Frustrated array of π junctions on the triangular lattice: moment bootstrap

On the infinite triangular lattice, each site has a phase θ and an integer charge n = −i∂/∂θ. A site has 6 neighbours. With θ_ij = θ_i − θ_j,
H = ½ Σ n_i² + (1/8) Σ_⟨ij⟩ cos θ_ij.
Bound the ground-state energy per site, e.

Bounds and proved ranges are rounded outwards (lower ends down, upper ends up). Gaps come from the rounded bounds.

A first lower bound is an uncertainty relation. Let C + iS = −(1/8) Σ_j exp i(θ − θ_j) around a site, so that C² + S² ≤ 9/16. For A = n − i(2/3)S, A†A ≥ 0 reads n² ≥ (2/3)C − (4/9)S². A site's energy is at least ½n² − ½C ≥ (2/9)C² − (1/6)C − 1/8, so e ≥ −5/32.

Trial states give the upper bounds 0 from mean-field theory, which has n = 0; −0.00848 from a product of clusters of 4 sites.

The bootstrap works with the moments of a large periodic lattice's ground state, which stays a ground state when averaged over the space group, complex conjugation, the global phase and (θ, n) → (−θ, −n). Let 1 be a neighbour of site 0, with a prime for another such neighbour, and average over the choices. Products are Weyl-ordered. Then
e = ½⟨n²⟩ + (3/8)⟨cos(θ₀ − θ₁)⟩.
Minimizing this under constraints that the ground state obeys gives a lower bound. For any operators O, the matrix ⟨O†O′⟩ is positive (positivity), and ⟨[H, O]⟩ = 0 (stationarity). As no O can lower the energy, the matrix G(O, O′) = ½⟨O†[H, O′] + O′†[H, O]⟩ is positive too (stability). For example,
⟨[H, n₀ exp i(θ₀ − θ₁)]⟩ = 1/16 + (5/16)⟨cos(θ₁ − θ₁′)⟩ − ⟨n₀n₁ cos(θ₀ − θ₁)⟩ + ⟨n₀² cos(θ₀ − θ₁)⟩ − (1/16)⟨cos(2θ₀ − 2θ₁)⟩ − (5/16)⟨cos(2θ₀ − θ₁ − θ₁′)⟩ = 0
G(n, n) = −(3/8)⟨cos(θ₀ − θ₁)⟩
G(exp(iθ), exp(iθ)) = 1/2
G(n exp(iθ), n exp(iθ)) = 1/8 + (3/2)⟨n²⟩ − (3/8)⟨cos(θ₀ − θ₁)⟩
G(exp(iθ), n exp(iθ)) = 1/4 + ⟨n²⟩

The first rung is positivity for the operators 1, n₀, and n_j and exp ±iθ_0j for the 6 neighbours j of site 0. Later rungs add stationarity and stability, which grow with the moments in use, and these groups of operators (not counting any that the first rung has):
phases (19 operators): exp iθ within two steps
far (60 operators): n and exp iθ_ij on bonds with an end within one step
two-step (54 operators): exp iθ_ik for two-step paths ijk that contain site 0
doubles (12 operators): exp 2iθ_ij on bonds at site 0
kicks (38 operators): exp iθ_i times 1, n_i, n_j or exp iθ_ij on the same bonds
currents (24 operators): n_i exp ±iθ_ij there
Each dual certificate is checked in interval arithmetic. Its residual is controlled by a priori bounds from ⟨n²⟩ ≤ 0.76, which holds because e is at most the energy of n = 0.

Each row keeps the earlier constraints. Where there was a choice, the first column shows the gap that each candidate would leave, and the best was taken. Gaps to −0.00848 are relative to the best trial state's gain over the state n = 0, which is 0.00848.
gap if added | added | moments | largest matrix | e ≥ | gap | seconds (other candidates excluded)
– | first rung | 11 | 20 | −0.06164 | 627% | 0.02
phases 627%, far 600%, two-step 364%, doubles 627%, kicks 260%, currents 263%, stationarity 627%, stability 627% | kicks | 33 | 38 | −0.03057 | 260% | 0.03
phases 247%, far 259%, two-step 257%, doubles 260%, currents 260%, stationarity 250%, stability 259% | phases | 46 | 50 | −0.02940 | 247% | 0.05
far 247%, two-step 246%, doubles 247%, currents 247%, stationarity 237%, stability 238% | stationarity | 46 | 50 | −0.02858 | 237% | 0.05
far 234%, two-step 237%, doubles 237%, currents 235%, stability 209% | stability | 198 | 50 | −0.02624 | 209% | 0.3
far 208%, two-step 207%, doubles 209%, currents 194% | currents | 198 | 50 | −0.02494 | 194% | 0.4
far 187%, two-step 168%, doubles 193% | two-step | 313 | 98 | −0.02275 | 168% | 1
far 167%, doubles 168% | far | 377 | 146 | −0.02264 | 167% | 2
– | doubles | 460 | 158 | −0.02261 | 167% | 3
The last rung has 47 stationarity equations. Its gap is 205% without currents, 187% without two-step, 179% without stability, 172% without stationarity, 168% without far and still 167% without any one of doubles, phases or kicks.

Some optimal moments of the first and last rungs follow. They are uncertified, and quantities at an optimum use their unrounded values. Extremizing a moment on the last rung, with the energy held below the best trial state's, proves a range for it. A dash marks a first-rung moment that isn't in e.
moment | first rung | last rung | proved range
⟨n²⟩ | 0.07 | 0.05 | 0.02 to 0.13
⟨cos(θ₀ − θ₁)⟩ | −0.25 | −0.13 | −0.20 to −0.06
⟨n₀n₁⟩ | – | −0.008 | −0.028 to 0.022
⟨cos(2θ₀ − 2θ₁)⟩ | – | 0.003 | −0.045 to 0.049
At the last optimum, G(exp(iθ), n exp(iθ))² ≤ G(exp(iθ), exp(iθ)) G(n exp(iθ), n exp(iθ)) reads 0.302² ≤ 0.500 × 0.251. In all, −0.02261 ≤ e ≤ −0.00848. Fitted to the last rung's moments, the operator A ≈ n₀ + 0.13i Σ_j sin θ_0j + 0.025i Σ_j sin 2θ_0j has ⟨A†A⟩ = 0.00072 before rounding, against 0.052 for its first term alone, so its square is a nearly tight constraint.

With kicks, phases, stationarity, stability and currents added, at other Josephson couplings:
factor | e ≥ | trial state's e | ⟨n²⟩
1/4 | −0.00143 | −0.00058 | 0.0024 to 0.0063
1/2 | −0.0059 | −0.0022 | 0.008 to 0.035
2 | −0.099 | −0.034 | 0.04 to 0.41
4 | −0.315 | −0.215 | 0.15 to 0.63